Vibrational levels v = 0 to 4 of ²³Na⁷⁵As

The ³Σ⁻ state of ²³Na⁷⁵As, not rotating and with electron spin ignored, is modelled in cm⁻¹ on the whole line by

H = −1.159 d²/dx² + V, V = 11360y² + 200y³ + 800y⁴ − 200y⁵, y = 1 − e⁻ˣ < 1.

Here x = 1.1(r − 2.746) for a bond length r in Å, and the reduced mass 17.592 u gives the kinetic coefficient K = 1.159. V was fitted to CCSD(T)/def2-TZVPP energies from 2.42 to 3.24 Å (rms error 1 cm⁻¹ about its unrounded minimum) and made to keep a single well outside that range; the rounded numbers define H.

Enclose the eigenvalues E₀ < … < E₄. Could a single Morse curve have these 5 levels? All claims are about this model, not about experiment.

Bounds, including derived ones and any figure marked "at least", are rounded outwards (lower ones down, upper ones up). Unless stated otherwise, widths and differences come from the printed numbers.

A lower bound on E₄ from a trial function needs one on E₅ first. The Morse curve M = 11450(y + 0.0005)² − 4 lies under V, since V − M ≈ 3.997 − 11.45y − 90y² + 200y³ + 800y⁴ − 200y⁵ is never negative for y ≤ 1 (Sturm's theorem). Its levels, 230.5109(v + ½) − 1.159(v + ½)² − 4, are lower bounds by the min–max principle: E₀ ≥ 110.9, E₁ ≥ 339.1, E₂ ≥ 565.0, E₃ ≥ 788.5, E₄ ≥ 1009.8 and E₅ ≥ 1228.7.

As trial functions take φ_v = exp(−(98.84 − v)x − 99.3e⁻ˣ) L_v^(197.68 − 2v)(198.6e⁻ˣ), with L a Laguerre polynomial. They are the eigenfunctions of a Morse curve close to 11428(y + 0.000403)², and their mean energies ε and variances σ² are rational. Kato's inequalities, ε − σ²/(β − ε) ≤ E_v ≤ ε + σ²/(ε − α) for E_(v−1) ≤ α < ε < β ≤ E_(v+1), pass each level's best bound so far to its neighbour. Going down, the first step is 1012.24196 − 2.179/(1228.7 − 1012.24196) for E₄. Going up from E₀ ≤ 114.5217, the first step is 341.99200 + 0.6308/227.4703 for E₁.

v | ε | σ² | lower | upper
0 | 114.52166 | 0.3445 | 114.5201 | 114.5217
1 | 341.99200 | 0.6308 | 341.9892 | 341.9948
2 | 567.43945 | 0.6215 | 567.4366 | 567.4423
3 | 790.85805 | 0.8519 | 790.8542 | 790.8619
4 | 1012.24196 | 2.179 | 1012.2318 | 1012.2518

Lehmann's method uses all functions at once: if (H − λ)(H − 1228.7) is negative on a j-dimensional space, at least j levels lie between λ and 1228.7, and as at most 5 lie below that, E_(5−j) > λ. Take exp(−(94.84 + k)x − 99.3e⁻ˣ) for k = 0, …, N − 1, which span φ₀ to φ₄ at N = 5. With Ritz values from above, the widths, in parts per million of the fundamental (227.5 cm⁻¹), are as follows. The first row is the table above, and the others are taken before rounding. Only the first row's time includes optimizing the exponents.

functions | E₀ | E₁ | E₂ | E₃ | E₄ | time
one each | 7.0 | 25 | 25 | 34 | 88 | 500 ms
N = 5 | 0.0062 | 0.047 | 2.4 | 6.7 | 40 | 5 ms
N = 9 | <0.001 | <0.001 | <0.001 | <0.001 | 0.47 | 9 ms
N = 13 | <0.001 | <0.001 | <0.001 | <0.001 | <0.001 | 10 ms

Combining the same 5 functions divides the width by 1100 for E₀, and by 2.2 for E₄. For v = 2, ε is provably below E_v (by 0.00023), so the mean alone would have been a false upper bound. The best of these enclosures for ²³Na⁷⁵As, rounded outwards, are:

v | E_v | E_v − 2E_(v−1) + E_(v−2)
0 | [114.52043, 114.52044] | –
1 | [341.99189, 341.99190] | –
2 | [567.43968, 567.43969] | [−2.02369, −2.02365]
3 | [790.85706, 790.85707] | [−2.03043, −2.03039]
4 | [1012.23745, 1012.23746] | [−2.03701, −2.03697]

A Morse spectrum has equal second differences, so these levels are not one. Extrapolating it from the lowest three gives 6E₂ − 8E₁ + 3E₀ for v = 4. That lies in [1012.26417, 1012.26434], and is too high by at least 0.026 cm⁻¹.

Gaps and ratios use the printed bounds unless stated. Intermediate decimals and uncertified values are each rounded from full precision.